Stability against breakup of charges (+3, +1, −1, −3) of masses (3, 1.5, 1, 1) in a plane

Four point charges move in a continuous plane, with H = Σ pᵢ²/2mᵢ + Σᵢ<ⱼ qᵢqⱼ/rᵢⱼ and ħ = 1. Particles 1 to 4 have charges +3, +1, −1, −3 and masses 3, 1.5, 1, 1. E is the bottom of the spectrum, at zero total momentum. Labels such as 13 name groups of particles. Is there a bound state, and by how much?

All bounds are rounded outwards (lower ones down, upper ones up). Percentages come from the printed numbers and, except the first trial function's, are rounded down.

By the HVZ theorem the continuum starts at the lowest breakup into two fragments. A trial energy proves binding only against lower bounds on those. A fragment with no attraction counts as 0, and a pair with attraction −g/r and ν = 1/mᵢ + 1/mⱼ has −2g²/ν. Triples are bounded below by a verified local energy (Barta) or by their pairs. Upper bounds come from Gaussians or from their own breakups. Rounded outwards:
13: g = 3, ν = 4/3, energy −13.5
14: g = 9, ν = 4/3, energy −121.5
23: g = 1, ν = 5/3, energy −1.2
24: g = 3, ν = 5/3, energy −10.8
123: [−13.5231, −13.5000], not shown to be below its pair 13
124: [−121.8317, −121.5000], not shown to be below its pair 14
134: [−121.7831, −121.5000], not shown to be below its pair 14
234: [−10.8153, −10.8000], not shown to be below its pair 24

The breakups are:
fragments | their charges | energy
14 + 23 | 0, 0 | −122.7
134 + 2 | −1, +1 | [−121.7831, −121.5000]
124 + 3 | +1, −1 | [−121.8317, −121.5000]
13 + 24 | +2, −2 | −24.3
123 + 4 | +3, −3 | [−13.5231, −13.5000]
234 + 1 | −3, +3 | [−10.8153, −10.8000]
12 + 34 | +4, −4 | 0
The lowest is 14 + 23.

A first trial function is exp(−Σ aᵢⱼrᵢⱼ²), with a₁₃ = 0.054, a₁₄ = 72, a₂₃ = 0.55, a₂₄ = 0.034 and the rest zero. Its kinetic energy is Σaν ≈ (0.054 × 4/3 + 72 × 4/3 + 0.55 × 5/3 + 0.034 × 5/3) ≈ 97.0. Each ⟨1/r⟩ is √(2π/Ω), where Ω is the pair's resistance in a network of conductances aᵢⱼ: Ω₁₂ = 12.03, Ω₁₃ = 11.63, Ω₁₄ = 0.01389, Ω₂₃ = 1.752, Ω₂₄ = 12.03, Ω₃₄ = 11.63. The potential energy is 3 × 0.7227 − 3 × 0.7350 − 9 × 21.27 − 1.894 − 3 × 0.7227 + 3 × 0.7350 ≈ −193.3. The total, about −96.3, is 22% short of −122.7000.

Sums of such Gaussians, with every aᵢⱼ locally optimized as a random search adds terms, under a growing cap on their widths, give in ball arithmetic the upper bounds U. Margins are relative, and rounded down.
Gaussians | U | margin below −122.7000 | seconds
1 | −96.36 | −21.5% | 0.1
3 | −120.80 | −1.55% | 0.4
8 | −122.50 | −0.163% | 0.9
20 | −122.6871 | −0.0106% | 2.4
60 | −122.6996 | −3.26×10⁻⁴% | 5.2
200 | −122.7014 | 0.00114% | 18

U first passes −122.7000 with 200 Gaussians. The system is bound, by at least 0.00140. A separate splitting of H into triples gives E ≥ −123.52, so the binding energy is at most 0.820.

In the last trial state (⟨1/r⟩ is rounded so as to raise the energy, and ⟨r⟩ is uncertified):
pairs | qᵢqⱼ | ⟨1/r⟩ | ⟨r⟩ | ⟨r⟩ of the pair alone
12 | +3 | 0.29613 | 8.86 | –
13 | −3 | 0.30019 | 8.87 | 0.222
14 | −9 | 26.997 | 0.0741 | 0.0741
23 | −1 | 2.4013 | 0.832 | 0.833
24 | −3 | 0.29987 | 8.86 | 0.278
34 | +3 | 0.29574 | 8.87 | –